Anticommutation bounds for Ising bonds with mixed axes on a 9-site fragment of the body-centred cubic lattice

With Pauli matrices X, Y, Z on 9 sites, H is the sum of
−XᵢXⱼ on i–j = 4–6, 4–7, 5–6, 5–7
−3ZᵢZⱼ on i–j = 1–2, 1–3, 2–4, 2–5, 3–4, 3–5, 6–8, 6–9, 7–8, 7–9
Bound its lowest eigenvalue E₀.

Bounds, including those on the stars' eigenvalues, are rounded outwards (lower ones down, upper ones up). Percentages come from the printed bounds.

The 14 terms alone give E₀ ≥ −4×1 − 10×3 = −34. If strings P anticommute in pairs, (Σ cP)² = Σ c². Split H into such groups, and add up their minima:
  −X₄X₆ − 3Z₂Z₄ ≥ −√10
  −X₄X₇ − 3Z₇Z₉ ≥ −√10
  −X₅X₆ − 3Z₆Z₈ ≥ −√10
  −X₅X₇ − 3Z₇Z₈ ≥ −√10
  the 6 terms left, one by one, ≥ −18
So E₀ ≥ −4×√10 − 6×3 ≥ −30.650.

Halving some terms between two groups does better:
  −0.5X₄X₆ − 3Z₂Z₄ ≥ −√9.25
  −0.5X₄X₆ − 3Z₆Z₉ ≥ −√9.25
  −0.5X₄X₇ − 3Z₃Z₄ ≥ −√9.25
  −0.5X₄X₇ − 3Z₇Z₈ ≥ −√9.25
  −0.5X₅X₆ − 3Z₃Z₅ ≥ −√9.25
  −0.5X₅X₆ − 3Z₆Z₈ ≥ −√9.25
  −0.5X₅X₇ − 3Z₂Z₅ ≥ −√9.25
  −0.5X₅X₇ − 3Z₇Z₉ ≥ −√9.25
  −3Z₁Z₂ ≥ −3
  −3Z₁Z₃ ≥ −3
So E₀ ≥ −8×√9.25 − 2×3 ≥ −30.332.

Or split H into stars, each with half of each of one site's bonds. Their lowest eigenvalues are at least −3 for {1,8,9}, −4.5 for {2,3} and −3.163 for {4,5,6,7}, so E₀ ≥ −30.652.

From above, take a stabilizer state with Z₁Z₂ = Z₁Z₃ = Z₂Z₄ = Z₂Z₅ = Z₆Z₈ = Z₆Z₉ = Z₇Z₈ = +1. Then Z₃Z₄ = Z₁Z₂·Z₁Z₃·Z₂Z₄ = +1, Z₃Z₅ = Z₁Z₂·Z₁Z₃·Z₂Z₅ = +1 and Z₇Z₉ = Z₆Z₈·Z₆Z₉·Z₇Z₈ = +1. The other 4 terms average 0, as each anticommutes with one of these (X₄X₆ with Z₂Z₄, X₄X₇ with Z₂Z₄, X₅X₆ with Z₂Z₅, X₅X₇ with Z₂Z₅). So E₀ ≤ −10×3 = −30.

Diagonalization certifies −30.16840 ≤ E₀ ≤ −30.16839. Relative to that upper bound, the groups are 0.54% off, the stars 1.6% and the stabilizer state 0.56%. A moment bound minimizes ⟨H⟩ requiring only ⟨O†O⟩ ≥ 0, for O in the span of 1 and:
  the 27 single Paulis (13 moments after symmetry): no gain over −34
  the 14 terms, knowing only which anticommute (Lovász): E₀ ≥ −30.332, 0.54% off
  the terms, with their true products (20 moments): E₀ ≥ −30.332, 0.54% off
  + all strings on a site or bond (36 moments): E₀ ≥ −30.1690, 0.0020% off
  + products of touching terms (65 moments): E₀ ≥ −30.1684, <0.001% off
  + products of any two terms (97 moments, 0.4 s): E₀ ≥ −30.1684, <0.001% off

Uncertified means of each type of term:
term | Lovász | last relaxation | a ground state
XX | 0.164 | 0.085 | 0.085
ZZ | 0.989 | 0.994 | 0.994